SiH₃ torsion in 1,1-dichlorodisilane: the A–E splitting

The SiH₃ group of 1,1-dichlorodisilane (SMILES [SiH3][SiH](Cl)Cl) turns about its Si–Si bond. In cm⁻¹, on 2π-periodic functions,

H = −2.89 d²/dφ² + V, V = 411(1 − cos 3φ)/2 + 3(1 − cos 6φ)/2.

V was fitted to MP2/def2-TZVP energies along a relaxed scan, and F = 2.89 comes from the reduced moment of inertia; the rounded numbers define H.

H mixes the waves exp(imφ) only within a class of m modulo 3. Let E_A and E_E be the lowest levels for m ≡ 0 and m ≡ 1, and bound δ = E_E − E_A. All claims are about this model, not about experiment.

Bounds, including derived ones, are rounded outwards (lower ones down, upper ones up). Widths, ratios and the difference of two Ritz values come from the printed numbers.

With c = cos 3φ, V = 208.5 − 205.5c − 3c² ≥ 0. The positive function exp(bc) has local energy Hψ/ψ = V + 26.01(bc − b²(1 − c²)). At b = 1.9 that is 114.6039 − 156.081c + 90.8961c², least at c = 0.859, so by Barta's inequality both levels are at least 47.60.

In plane waves the diagonal is 2.89m² + 207, and m is coupled to m ± 3 by −102.75 and to m ± 6 by −0.75. For E_E keep the 5 waves m = −5, −2, 1, 4, 7, whose diagonal entries are 279.25, 218.56, 209.89, 253.24, 348.61. The lowest eigenvector of this block is about (0.262, 0.569, 0.647, 0.410, 0.145), and gives E_E ≤ 53.92.

Since V ≥ 0 and E_E ≤ 54, on the omitted waves H − E_E is at least the diagonal matrix 2.89m² − 54, which is 130.96 at m = −8, 235 at m = 10, 295.69 at m = −11 and 434.41 at m = 13, and larger beyond. Eliminating them (a Schur complement) therefore takes at most Σₘ H_am H_mb/(2.89m² − 54) from the block, as a matrix in a and b. The corners lose 102.75²/130.96 + 0.75²/295.69 = 80.619 at m = −5 and 102.75²/235 + 0.75²/434.41 = 44.927 at m = 7; the off-diagonal entries beside them lose 0.588 and 0.328, and the diagonal loses 0.00430 at m = −2 and 0.00239 at m = 4. With 44.29 subtracted from its diagonal, the lowered block has the positive pivots 154.3, 105.1, 64.14, 41.96, 0.19. So E_E ≥ 44.29.

Keeping more waves of least |m| in each class gives (fewer than 3 do not bound δ, and are left out):

waves | E_A | E_E | δ | width/final δ | time
3 | [−175, 74] | ≤ 75.9 | no bound | – | 5 ms
5 | [47.26, 53.21] | [44.29, 53.92] | [−9, 7] | 140000 | 20 ms
7 | [50.55, 50.78] | [50.47, 50.87] | [−0.31, 0.32] | 5700 | 30 ms
9 | [50.6322, 50.6374] | [50.630, 50.642] | [−0.008, 0.010] | 160 | 40 ms
11 | [50.633568, 50.633633] | [50.63365, 50.63382] | [0.00001, 0.00026] | 2.3 | 60 ms
13 | [50.63358016, 50.63358065] | [50.6336904, 50.6336918] | [0.0001097, 0.0001117] | 0.018 | 90 ms
15 | [50.6335802313, 50.6335802337] | [50.6336906488, 50.6336906561] | [0.0001104151, 0.0001104248] | 8.8×10⁻⁵ | 100 ms

With 3 waves the omitted floor, 72.25 at |m| = 5, is not above the rounded upper bound 75.9, so E_E has no Schur bound. Barta's bound misses E_A by 3.0, or 27000 times δ, and the Schur bound overtakes it with 7 waves. The two levels' brackets separate with 11 waves. The difference of two Ritz values is no bound: with 9 waves it is 0.0046. For 1,1-dichlorodisilane the splitting is 3.3101 to 3.3105 MHz, 3.82×10⁻⁵ of the free rotor's value 2.89 cm⁻¹.

Changing one thing at a time:

change | waves | E_A | δ | lower end/0.0001104151
SiD₃ (F = 1.48) | 21 | [36.610, 36.611] | [1.664×10⁻⁷, 1.665×10⁻⁷] | 0.00151
SiT₃ (F = 1.01) | 25 | [30.378, 30.379] | [1.386×10⁻⁹, 1.387×10⁻⁹] | 1.26×10⁻⁵
cos 6φ term dropped | 15 | [50.014, 50.015] | [0.000115667, 0.000115673] | 1.05
coefficient 411 lowered to 350 | 15 | [46.678, 46.679] | [0.0003316, 0.0003317] | 3.00
coefficient 411 raised to 470 | 17 | [54.191, 54.192] | [4.074×10⁻⁵, 4.075×10⁻⁵] | 0.369

Without the term in cos 6φ H is Mathieu's operator with q = 411/26.01 ≈ 15.8016. The deep-well formula 156.06·√(2/π)·q^(3/4)·exp(−4√q) gives 0.0001227, which is 1.06 times the certified 0.000115667.

Gaps and ratios use the printed bounds unless stated. Intermediate decimals and uncertified values are each rounded from full precision. The final splitting is the row with 15 waves.